Testing a bound from the variance for a quartic single well

(a) A particle on the line has H = −d²/dx² + V with V = 9x⁴ + 2x² − x (ħ²/2m = 1). E₀ is its lowest energy. The state ψ = φ = e^(−7x²/4) has mean energy η and variance σ². Let C = η − σ. Prove or refute the claim E₀ ≥ C.
(b) As in (a), with V = 9x⁴ + 4x² − x.
(c) A particle on the line has H = −d²/dx² + V with V = 9x⁴ + 9x² − x (ħ²/2m = 1). The state ψ = φ = e^(−2x²) has mean energy η and variance σ². The rest is as in (a).

Bounds are rounded outwards (lower ones down, upper ones up), energy variances are rounded up, and in the proof C is rounded towards E₀. Gaps and percentages come from the rounded numbers as printed.

(a) For ψ = φ = e^(−7x²/4), (H − 3)ψ = (9x⁴ − 41x²/4 − x + 1/2)φ. Averaging over the normalized φ², x is Gaussian with mean 0 and variance 1/7, so ⟨x⟩ = 0, ⟨x²⟩ = 1/7, ⟨x³⟩ = 0, ⟨x⁴⟩ = 3/49, ⟨x⁵⟩ = 0, ⟨x⁶⟩ = 15/343 and ⟨x⁸⟩ = 15/343. Then
  (ψ, (H − 3)ψ) = ⟨9x⁴ − 41x²/4 − x + 1/2⟩ = 27/49 − 41/28 + 1/2 = −81/196
  ‖(H − 3)ψ‖² = ⟨81x⁸ − 369x⁶/2 − 18x⁵ + 1825x⁴/16 + 41x³/2 − 37x²/4 − x + 1/4⟩ = 1215/343 − 5535/686 + 5475/784 − 37/28 + 1/4 = 7605/5488
so η = 3 − 81/196 = 507/196 and σ² = 7605/5488 − (81/196)² < 1.22. Exactly, σ² = 23337/19208, so C = 507/196 − √(23337/19208) < 1.485. Some point of the spectrum lies within σ of η, but it need not be the lowest.

For real W(x), integrating ‖ψ′ + Wψ‖² by parts gives H = A†A + U, with A = d/dx + W and U = V + W′ − W². As A†A ≥ 0, E₀ ≥ inf U, and a number lies under U if the difference can be written with no negative term. With W = ax, U = 9x⁴ + (2 − a²)x² − x + a, and inf U is largest near a = 2.23. For W = 7x/3,
  W′ = 7/3 and W² = 49x²/9
  U = 9x⁴ − 31x²/9 − x + 7/3
  U − 73/48 = 9x⁴ − 31x²/9 − x + 13/16 = 9(x² − 1/4)² + (x − 1/2)² + x²/18 ≥ 0
so E₀ ≥ 73/48 > 1.520. That exceeds C, so the claim is true here. From above, E₀ ≤ η.

So 1.520 ≤ E₀ ≤ 2.587, a gap of 41% of the zero-point energy (2.62). Numerically (uncertified) E₀ ≈ 2.5137. On the same scale the lower bound misses it by 38%, and the upper by 2.8%. C ≈ 1.4845 lies below the numerical E₀ by 39% of that scale. The next level is near 8.74, against η ≈ 2.59.

(b) For ψ = φ = e^(−7x²/4), (H − 3)ψ = (9x⁴ − 33x²/4 − x + 1/2)φ. Averaging over the normalized φ², x is Gaussian with mean 0 and variance 1/7, so ⟨x⟩ = 0, ⟨x²⟩ = 1/7, ⟨x³⟩ = 0, ⟨x⁴⟩ = 3/49, ⟨x⁵⟩ = 0, ⟨x⁶⟩ = 15/343 and ⟨x⁸⟩ = 15/343. Then
  (ψ, (H − 3)ψ) = ⟨9x⁴ − 33x²/4 − x + 1/2⟩ = 27/49 − 33/28 + 1/2 = −25/196
  ‖(H − 3)ψ‖² = ⟨81x⁸ − 297x⁶/2 − 18x⁵ + 1233x⁴/16 + 33x³/2 − 29x²/4 − x + 1/4⟩ = 1215/343 − 4455/686 + 3699/784 − 29/28 + 1/4 = 5381/5488
so η = 3 − 25/196 = 563/196 and σ² = 5381/5488 − (25/196)² < 0.965. Exactly, σ² = 18521/19208, so C = 563/196 − √(18521/19208) < 1.891.

With W = ax, U = 9x⁴ + (4 − a²)x² − x + a, and inf U is largest near a = 2.54. For W = 5x/2,
  W′ = 5/2 and W² = 25x²/4
  U = 9x⁴ − 9x²/4 − x + 5/2
  U − 39/20 = 9x⁴ − 9x²/4 − x + 11/20 = 9(x² − 1/5)² + (27/20)(x − 10/27)² + 13/2700 ≥ 0
so E₀ ≥ 39/20 = 1.95. That exceeds C, so the claim is true here. From above, E₀ ≤ η.

So 1.950 ≤ E₀ ≤ 2.873, a gap of 32% of the zero-point energy (2.89). Numerically (uncertified) E₀ ≈ 2.8257. On the same scale the lower bound misses it by 30%, and the upper by 1.6%. C ≈ 1.8905 lies below the numerical E₀ by 32% of that scale. The next level is near 9.54, against η ≈ 2.87.

(c) For ψ = φ = e^(−2x²), (H − 4)ψ = (9x⁴ − 7x² − x)φ. Averaging over the normalized φ², x is Gaussian with mean 0 and variance 1/8, so ⟨x⟩ = 0, ⟨x²⟩ = 1/8, ⟨x³⟩ = 0, ⟨x⁴⟩ = 3/64, ⟨x⁵⟩ = 0, ⟨x⁶⟩ = 15/512 and ⟨x⁸⟩ = 105/4096. Then
  (ψ, (H − 4)ψ) = ⟨9x⁴ − 7x² − x⟩ = 27/64 − 7/8 = −29/64
  ‖(H − 4)ψ‖² = ⟨81x⁸ − 126x⁶ − 18x⁵ + 49x⁴ + 14x³ + x²⟩ = 8505/4096 − 945/256 + 147/64 + 1/8 = 3305/4096
so η = 4 − 29/64 = 227/64 and σ² = 3305/4096 − (29/64)² = 77/128. So C = 227/64 − √(77/128) = 227/64 − √154/16 < 2.772.

With W = ax, U = 9x⁴ + (9 − a²)x² − x + a, and inf U is largest near a = 3.24. For W = 10x/3,
  W′ = 10/3 and W² = 100x²/9
  U = 9x⁴ − 19x²/9 − x + 10/3
  U − 14/5 = 9x⁴ − 19x²/9 − x + 8/15 = 9(x² − 1/6)² + (8/9)(x − 9/16)² + 1/480 ≥ 0
so E₀ ≥ 14/5 = 2.8. That exceeds C, so the claim is true here. From above, E₀ ≤ η.

So 2.800 ≤ E₀ ≤ 3.547, a gap of 21% of the zero-point energy (3.55). Numerically (uncertified) E₀ ≈ 3.5181. On the same scale the lower bound misses it by 20%, and the upper by 0.81%. C ≈ 2.7713 lies below the numerical E₀ by 21% of that scale. The next level is near 11.4, against η ≈ 3.55.